Contact forces on a line: energy bounds for ABC with masses 4 : 3 : 1

Particles on a continuous line, at zero total momentum, have H = Σpᵢ²/2mᵢ − Σgᵢⱼ δ(xᵢ − xⱼ), with ħ = 1, masses m_A = 4, m_B = 3 and m_C = 1, and couplings g_AC = 4, g_BC = 2 and g_AB = 1, 2 or 5. Bound the bottom E of the spectrum of ABC, and test its stability.

Bounds given as decimals are rounded outwards (lower ones down, upper ones up), and decimal values of ε down. Percentages come from the printed numbers.

Pairs. If the kinetic energy is shared out as Σaᵢⱼpᵢⱼ², with pᵢⱼ conjugate to xᵢ − xⱼ, each attractive pair contributes at least −g²/4a. With μ the reduced mass, the naive a = 1/(4μ) drops the pairs' overall motion, and Hall and Post's a = (mᵢ + mⱼ)/(2μΣm) does not. Their optimized version also mixes spectators' momenta into each pᵢⱼ (particles are numbered alphabetically). Percentages are gaps to the best upper bound, relative to its size.
For g_AB = 1, the attractive pairs AB, AC and BC get a = (7/48, 5/16, 1/3) and E ≥ −12/7 − 64/5 − 3 = −613/35 (59%), or a = (49/192, 25/64, 1/3) and E ≥ −48/49 − 256/25 − 3 ≥ −14.22 (29%). With p₁₂ = (p₁ − p₂)/2 + (2/9)p₃, p₁₃ = (p₁ − p₃)/2 + (3/16)p₂ and p₂₃ = (p₂ − p₃)/2 − (1/24)p₁, the shares can be a = (0.1397, 0.5434, 0.3369), rounded down, and E ≥ −12.12 (10%).
For g_AB = 2, the attractive pairs AB, AC and BC get a = (7/48, 5/16, 1/3) and E ≥ −48/7 − 64/5 − 3 = −793/35 (55%), or a = (49/192, 25/64, 1/3) and E ≥ −192/49 − 256/25 − 3 ≥ −17.16 (17%). With p₁₂ = (p₁ − p₂)/2 + (1/6)p₃, p₁₃ = (p₁ − p₃)/2 + (1/4)p₂ and p₂₃ = (p₂ − p₃)/2 + (1/10)p₁, the shares can be a = (0.21384, 0.49586, 0.29269), rounded down, and E ≥ −16.16 (11%).
For g_AB = 5, the attractive pairs AB, AC and BC get a = (7/48, 5/16, 1/3) and E ≥ −300/7 − 64/5 − 3 = −2053/35 (71%), or a = (49/192, 25/64, 1/3) and E ≥ −1200/49 − 256/25 − 3 ≥ −37.73 (10%). With p₁₂ = (p₁ − p₂)/2 + (1/9)p₃, p₁₃ = (p₁ − p₃)/2 + (13/33)p₂ and p₂₃ = (p₂ − p₃)/2 + (12/35)p₁, the shares can be a = (0.2814, 0.4244, 0.2223), rounded down, and E ≥ −36.14 (5.5%).

Orderings. Cut space into the orderings of the particles, and split each contact's g into shares y and y′ for the two orderings that meet there. In one ordering, give the particles numbers u that step up by y from left to right. Completing the squares |∂ᵢΨ + 2mᵢuᵢΨ|², with Σmu shifted to 0, absorbs those shares and leaves the energy ε = −2[Σmu² − (Σmu)²/Σm], so E ≥ min ε. One choice is y = g/2. Another is Barta's, 2mᵢuᵢ = −∂ᵢ ln ψ for ψ = exp(−Σκᵢⱼ|xᵢ − xⱼ|) with κ = μg, and then ε is ψ's local energy. Mirror images are counted together.
For g_AB = 1, κ = 12/7 (AB), 16/5 (AC) and 3/2 (BC).
ordering | ε for y = g/2 | 2mu from ψ | its ε
ABC | −15/4 | −172/35, 3/14, 47/10 | −197/14
ACB | −127/4 | −172/35, 17/10, 45/14 | −433/70
BAC | −151/16 | −45/14, −52/35, 47/10 | −913/70
Halving is limited by ACB, where u = (0, 2, 3) and E ≥ −2[31 − 11²/8] = −127/4 (188%). Barta's choice is limited by ABC, and gives E ≥ −197/14 (28%).
For g_AB = 2, κ = 24/7 (AB), 16/5 (AC) and 3/2 (BC).
ordering | ε for y = g/2 | 2mu from ψ | its ε
ABC | −31/4 | −232/35, 27/14, 47/10 | −1201/70
ACB | −127/4 | −232/35, 17/10, 69/14 | −769/70
BAC | −55/4 | −69/14, 8/35, 47/10 | −151/10
Halving is limited by ACB, where u = (0, 2, 3) and E ≥ −2[31 − 11²/8] = −127/4 (117%). Barta's choice is limited by ABC, and gives E ≥ −1201/70 (17%).
For g_AB = 5, κ = 60/7 (AB), 16/5 (AC) and 3/2 (BC).
ordering | ε for y = g/2 | 2mu from ψ | its ε
ABC | −127/4 | −412/35, 99/14, 47/10 | −367/10
ACB | −127/4 | −412/35, 17/10, 141/14 | −2497/70
BAC | −607/16 | −141/14, 188/35, 47/10 | −2209/70
Halving is limited by BAC, where u = (0, 5/2, 9/2) and E ≥ −2[181/4 − (29/2)²/8] = −607/16 (11%). Barta's choice is limited by ABC, and gives E ≥ −367/10 (7.1%).

Best shares. Maximizing min ε, with y + y′ ≥ g at each contact, is a convex problem, whose solution is rounded here. The last column compares its multipliers with the orderings' probabilities in the best one-term trial state shown below, each rounded so that they add up to 1. For g_AB = 1:
ordering | y | ε | probability
ABC | 0.58, 2.07 | −11.25 | 0.315 / 0.274
ACB | 1.72, −0.07 | −11.13 | 0.268 / 0.326
BAC | 0.42, 2.28 | −11.20 | 0.417 / 0.400
So E ≥ −11.25, and with six decimals in y, E ≥ −11.20 (1.6%, 0.05 s).
For g_AB = 2:
ordering | y | ε | probability
ABC | 1.085, 1.845 | −14.67 | 0.340 / 0.315
ACB | 1.796, 0.155 | −14.67 | 0.246 / 0.273
BAC | 0.915, 2.204 | −14.67 | 0.414 / 0.412
So E ≥ −14.67, and with six decimals in y, E ≥ −14.667 (0.40%, 0.01 s).
For g_AB = 5:
ordering | y | ε | probability
ABC | 2.553, 1.153 | −34.29 | 0.393 / 0.379
ACB | 2.246, 0.847 | −34.29 | 0.181 / 0.177
BAC | 2.447, 1.754 | −34.28 | 0.426 / 0.444
So E ≥ −34.29, and with six decimals in y, E ≥ −34.281 (0.053%, 0.01 s).

Upper bounds. The state exp(−Σ c × gap between neighbours) is continuous if each rate c depends only on the two groups that the gap separates, and an ordering then has weight Π1/c, as does its mirror image.
For g_AB = 1, ψ has c = 172/35 (A|BC), 45/14 (B|AC) and 47/10 (C|AB), and the weighted mean of its ε gives E ≤ −10.78. Rates (5.4, 3.7, 4.4) give −10.95, and a sum of six such terms gives −11.02 (0.8 s).
For g_AB = 2, ψ has c = 232/35 (A|BC), 69/14 (B|AC) and 47/10 (C|AB), and the weighted mean of its ε gives E ≤ −14.53. Rates (6.8, 5.2, 4.5) give −14.581, and a sum of six such terms gives −14.608 (0.6 s).
For g_AB = 5, ψ has c = 412/35 (A|BC), 141/14 (B|AC) and 47/10 (C|AB), and the weighted mean of its ε gives E ≤ −34.23. A sum of six such terms gives −34.263 (1.0 s).

Result. The same method bounds the fragments, whose energies are the break-up thresholds. For g_AB = 1, −11.20 ≤ E ≤ −11.02. The thresholds obey E(AC) ≥ −32/5, E(BC) ≥ −3/2 and E(AB) ≥ −6/7, so ABC is stable by at least 4.6. For g_AB = 2, −14.667 ≤ E ≤ −14.608. The thresholds obey E(AC) ≥ −32/5, E(AB) ≥ −24/7 and E(BC) ≥ −3/2, so ABC is stable by at least 8.2. For g_AB = 5, −34.281 ≤ E ≤ −34.263. The thresholds obey E(AB) ≥ −150/7, E(AC) ≥ −32/5 and E(BC) ≥ −3/2, so ABC is stable by at least 12.